Frustrating spins 1 on a 7-site fragment of the face-centred cubic lattice

All 7 sites have spin s = 1. H = Σ J Sᵢ·Sⱼ over 9 bonds:
J = 4 on 1–2, 5–6, 6–7
J = 3 on 1–3, 2–4, 3–4, 4–6
J = x on 2–3, 5–7
As x rises from 0, bound the first point x* at which the ground state's total spin changes.

Bounds are rounded outwards (lower ones down, upper ones up), and the intercepts and slopes of the states' lines are rounded up. Percentages come from the printed bounds.

Write H = A + xB. For x ≤ 0, Lieb–Mattis applies to the sublattices {1,4,5,7} and {2,3,6}, of spins 4×1 = 4 and 3×1 = 3, so S = 1. Let E be the lowest energy with S = 1, and F that of the other 7 sectors. Certified diagonalization (<0.1 s) gives, at x = 0:
S | multiplets | energy ≥ | slope ⟨B⟩ ≤
0 | 36 | −29.054 | −0.005
1 | 91 | −32.987 | 1.995
2 | 105 | −30.280 | 1.989
3 | 84 | −24.693 | 1.980
4 | 49 | −16.137 | 1.978
The 3 sectors left out have energy ≥ −5.127.

Split B into solvable pieces:
  S₂·S₃ ≥ −1×(1 + 1) = −2
  S₅·S₇ ≥ −1×(1 + 1) = −2
So B ≥ −2 − 2 = −4. By Weyl, F ≥ −30.28 − 4x while E's state at x = 0 gives E ≤ −32.986 + 1.995x, so x* ≥ 2.706/5.995 ≥ 0.451.

E and F are concave, so they lie above their chords and below their states' lines ⟨A⟩ + x⟨B⟩. The spin holds while one of E's lines is under F's chords, and has changed once one of F's lines is under E's chords. A coarse scan first finds the spin changed at x = 3, so start there.
x = 3: E ≥ −27.048 with line −26.373 − 0.224x, and F ≥ −29.089 (S = 0) with line −29.016 − 0.024x.
  −32.986 + 1.995x minus F's chord is −2.706 at 0 and 2.088 at 3, so x* ≥ 3×2.706/4.794 ≥ 1.69.
  −29.016 − 0.024x minus E's chord is 3.971 at 0 and −2.04 at 3, so x* ≤ 3×3.971/6.011 ≤ 1.99.
x = 1.8: E ≥ −29.402 with line −32.979 + 1.988x, and F ≥ −29.069 (S = 0) with line −29.047 − 0.011x.
  [0, 1.8] is safe: at worst, at 1.8, −29.400 < −29.069.
  −32.979 + 1.988x minus F's chord is −0.3316 at 1.8 and 2.074 at 3, so x* ≥ 1.8 + 1.2×0.3316/2.4056 ≥ 1.9654.
  −29.047 − 0.011x minus E's chord is 0.3352 at 1.8 and −2.032 at 3, so x* ≤ 1.8 + 1.2×0.3352/2.3672 ≤ 1.9700.

So 1.9654 ≤ x* ≤ 1.9700. The width is 0.23% of the lower end, and Weyl's bound reached 23% of that end. To first order in x, S = 0 would cross at (−29.054 + 32.987)/(1.995 + 0.005) ≈ 1.97. Classical spins start to cant near 2.00. Further diagonalization finds a ground state with S = 0 at x = 1.98, 3, 4.5 and 6; S = 1 at x = 9, 15 and 30.